Band bottom of a body-centred tetragonal array of quantum dots with space group I4/mmm

A particle in the infinite continuum has H = −∇²/(4π²) + V. The cell is spanned by perpendicular vectors of lengths 1, 1 and 1.25, with the extra translation (1/2, 1/2, 1/2). With centres in fractional coordinates, V = −1.5 in a ball of radius 0.4 centred at (0, 0, 1/2); and V = 0 elsewhere. Bound its least energy E₀.

Bounds are rounded outwards (lower ones down, upper ones up), and each term in a sum's upper bound is rounded up. Percentage widths come from the printed numbers.

The balls fill f = 2×(4π/3)×0.4³/1.25 ≈ 0.4289 of the cell. So ⟨V⟩ ≈ −0.6434, its variance is σ² ≈ 0.5511, and −1.5 ≤ E₀ ≤ −0.643. Wave vectors are listed in the reciprocal basis, so exp(2πi G·r) is periodic for integers G = (h, j, l) with h + j + l even, and |G|² = h² + j² + 0.64l². The ground state is periodic, and every wave but the constant has kinetic energy t = |G|² ≥ 1.64. Temple's bound is ⟨V⟩ − σ²/(1.64 − 1.5 − ⟨V⟩) ≥ −1.347. Capping all those t at 1.64 lowers H to 1.64 + V minus 1.64 times the projector on the constant. So E is a lower bound if 1.64 + V − E is positive, with harmonic mean at least 1.64. At E = −0.96 that mean is 1/(0.4289/1.1 + 0.5711/2.6) ≈ 1.6405.

The Fourier coefficients are V(G) = V f F S, where F = 3(sin x − x cos x)/x³ at x = 2π|G| × radius, and S is the mean of exp(−2πi G·r) over the centres. Let w sum |V(G)|² over a set of equivalent G, so that by Parseval the w total σ². Off the constant, H ≥ t − 1.5, so by the Schur complement any E below 0.14 with Σ w/(t − 1.5 − E) ≤ ⟨V⟩ − E is a lower bound. Try E = −0.964, with F and w calculated from unrounded values:

G | count | t | x | F | S | w | w/(t − 0.536) ≤
(1, 0, 1) | 8 | 1.64 | 3.22 | 0.282 | −1 | 0.2630 | 0.2383
(1, 1, 0) | 4 | 2 | 3.55 | 0.191 | 1 | 0.06024 | 0.0412
(0, 0, 2) | 2 | 2.56 | 4.02 | 0.083 | 1 | 0.00566 | 0.0028
(2, 0, 0) | 4 | 4 | 5.03 | −0.059 | 1 | 0.00579 | 0.0017
(1, 1, 2) | 8 | 4.56 | 5.37 | −0.079 | 1 | 0.0206 | 0.0052
(2, 1, 1) | 16 | 5.64 | 5.97 | −0.084 | −1 | 0.04723 | 0.0093
(2, 0, 2) | 8 | 6.56 | 6.44 | −0.070 | 1 | 0.0161 | 0.0027
(1, 0, 3) | 8 | 6.76 | 6.53 | −0.065 | −1 | 0.0142 | 0.0023

The remaining 0.118, or 21% of σ², has t ≥ 8 and adds at most 0.0159. The total, 0.3194, is under ⟨V⟩ − E ≥ 0.3206, so E₀ ≥ −0.964, which is worse than −0.96.

In real space, cut out a ball of radius 0.471 around each dot, with a free (Neumann) wall, which can only lower the energy. These don't overlap, and H ≥ 0 between them. At E = −1.029 the radial solution sin(qr)/r has q ≈ 4.3121, no node, and u′/u ≈ −3.170 at r = 0.4. The outer solution, with decay rate 6.3736 and no slope at the wall, has the lower value −3.174 there. Joined, they make a positive u with Hu ≥ Eu, so E₀ ≥ −1.029, which is no better than −0.96.

Now keep all waves below t = Λ, and write [g] for a function's matrix in them. Schur's bound subtracts ([V²] − [V]²)/(Λ − 1.5 − E) from [V]. Capping the kinetic energy at Λ replaces [V] by [1/(Λ + V − E)]⁻¹ − Λ + E, since a positive g is at least [1/g]⁻¹. Either way, E is a lower bound if t plus that matrix has no eigenvalue below E.

waves | Λ | Ritz (upper) | Schur | capped | width/(⟨V⟩ − E₀) | time
1 | 1.64 | −0.64 | −1.10 | −0.96 | 141% | 5 ms
15 | 4 | −0.857 | −0.900 | −0.894 | 16% | 5 ms
59 | 8 | −0.866 | −0.880 | −0.879 | 5.7% | 10 ms
161 | 16 | −0.8687 | −0.8732 | −0.8730 | 1.9% | 43 ms
395 | 29 | −0.8694 | −0.8713 | −0.8713 | 0.84% | 0.3 s
1001 | 52.8 | −0.86970 | −0.87049 | −0.87048 | 0.34% | 3.2 s

So −0.87048 ≤ E₀ ≤ −0.86970. From 161 waves on, the width falls about as Λ^−1.4. The Ritz state has kinetic energy 0.21, and 72% of its weight in the balls, which fill 43%.

Second-order perturbation theory has Σw/t ≈ 0.1604 + 0.0301 + 0.0022 + 0.0014 + 0.0045 + 0.0084 + 0.0025 + 0.0021, plus at most 0.0148. Its energy, in [−0.870, −0.855], isn't placed on either side of E₀ by these bounds.

At other strengths:

V scaled by | ⟨V⟩ | capped, one wave | E₀ from 395 waves
−1 | 0.643 | 0.382 | [0.4657, 0.4679]
0.25 | −0.161 | −0.183 | [−0.1749, −0.1747]
1 | −0.643 | −0.960 | [−0.8713, −0.8694]
4 | −2.574 | −5.176 | [−4.8907, −4.8807]